An electron around a charged core in a spherical shell: local-energy bounds

In effective atomic units, H = −½∇² − 0.5/r⁴ − 1/r acts in the 3D continuum region 1 < r < 2, with ψ = 0 on both walls. The core's polarizability is 1. Bound E, the lowest level with ℓ = 1, from both sides. Levels are counted within that sector.

Bounds, including intermediate ones, are rounded outwards (lower ones down, upper ones up). Gaps and shortfalls come from the printed numbers.

Since −0.5/r⁴ − 1/r ≥ −1.5, and the lowest level without it is at least 5.398, E ≥ 3.898. The term −0.5/r⁴ is at least −0.5. Removing the walls at r = 1 and 2 lowers every level, to the Coulomb level n = 1 + 1 = 2, so E ≥ −1²/(2·2²) − 0.5 = −0.6250. A share 0.15 of the kinetic energy holds −1/r above its level n = 2, −0.125/0.15. The other 0.85 sees the empty cavity, whose lowest level exceeds 5.398, so E ≥ 0.85·5.398 − 0.125/0.15 − 0.5 ≥ 3.254.

Put r = 1 + x and write the radial function as f(x)/r. On 0 < x < 1,
  Hf = [−(1 + 4x + 6x² + 4x³ + x⁴)f″ − (1 + 2x + 4x² + 2x³)f]/(2 + 8x + 12x² + 8x³ + 2x⁴).
The boundary conditions are f(0) = 0 and f(1) = 0. If f > 0 inside, E lies between the extremes of the local energy e = Hf/f (Barta). For e to stay finite, f needs f″(0) = 0 and f″(1) = 0.

Degree 4 allows:
  f = x(1 − x)(1 + x − x²) = x − 2x³ + x⁴,
  f′ = 1 − 6x² + 4x³,
  f″ = −12x + 12x²,
  (2 + 8x + 12x² + 8x³ + 2x⁴)·Hf = 11x + 34x² + 22x³ − 23x⁴ − 30x⁵ − 12x⁶ − 2x⁷,
  e = (11 + 45x + 67x² + 44x³ + 14x⁴ + 2x⁵)/(2 + 10x + 18x² + 12x³ − 2x⁴ − 6x⁵ − 2x⁶).
Expand both polynomials in x^j(1 − x)^(6 − j):
j | numerator | denominator | ratio
0 | 11 | 2 | 5.50
1 | 111 | 22 | 5.05
2 | 457 | 98 | 4.66
3 | 982 | 224 | 4.38
4 | 1163 | 272 | 4.28
5 | 721 | 160 | 4.51
6 | 183 | 32 | 5.72
The denominators are positive, so f has no other zero and e is a weighted mean of the ratios. Rows 4 and 6, rounded outwards, prove 4.27 ≤ E ≤ 5.72.

Degree 6 does better:
  f = x(1 − x)(3 + 3x − 2x² − 2x³ + x⁴) = 3x − 5x³ + 3x⁵ − x⁶,
  f′ = 3 − 15x² + 15x⁴ − 6x⁵,
  f″ = −30x + 60x³ − 30x⁴,
  (2 + 8x + 12x² + 8x³ + 2x⁴)·Hf = 27x + 114x² + 113x³ − 86x⁴ − 193x⁵ − 55x⁶ + 50x⁷ + 28x⁸ + 2x⁹,
  e = (27 + 141x + 254x² + 168x³ − 25x⁴ − 80x⁵ − 30x⁶ − 2x⁷)/(6 + 30x + 56x² + 40x³ − 8x⁴ − 26x⁵ − 8x⁶ + 4x⁷ + 2x⁸).
Expand both polynomials in x^j(1 − x)^(8 − j):
j | numerator | denominator | ratio
0 | 27 | 6 | 4.500
1 | 357 | 78 | 4.577
2 | 1997 | 434 | 4.601
3 | 6165 | 1342 | 4.594
4 | 11450 | 2502 | 4.576
5 | 13027 | 2848 | 4.574
6 | 8787 | 1904 | 4.615
7 | 3165 | 672 | 4.710
8 | 453 | 96 | 4.719
Rows 0 and 8 prove 4.500 ≤ E ≤ 4.719.

The next level in the sector is Δ ≈ 14.8 higher. Polynomials fitted to flatten e about a numerical solution's energy, checked exactly, give:
degree | lower | upper | gap/Δ | seconds
6 | 4.586 | 4.630 | 0.0030 | 0.01
8 | 4.6072 | 4.6087 | 1.0e-4 | 0.01
10 | 4.607945 | 4.608014 | 4.7e-6 | 0.02
12 | 4.6079784 | 4.6079812 | 1.9e-7 | 0.02

At E ≈ 4.608 the eigenfunction's series begins x − 1.70x³ + 0.167x⁴ + 0.570x⁵, and f/3 begins x − 1.67x³ + x⁵. The printed f of degree 6 has ⟨r⟩ ≈ 1.500, against 1.499 for the eigenfunction (both uncertified). Its bounds are 0.015 Δ apart, while its mean energy is only 3.1e-6 Δ above E (from unrounded values). The comparison bounds fall short of the best upper bound by 0.048 Δ (potential's minimum), 0.35 Δ (free atom) and 0.091 Δ (shared kinetic energy).

The sector's lowest level of H + g/r is concave in g, with slope ⟨1/r⟩. Local-energy bounds put it above 5.28450 at g = 1, above 3.93052 at g = −1 and below 4.60798 at g = 0. The two chords give 0.67652 ≤ ⟨1/r⟩ ≤ 0.67746.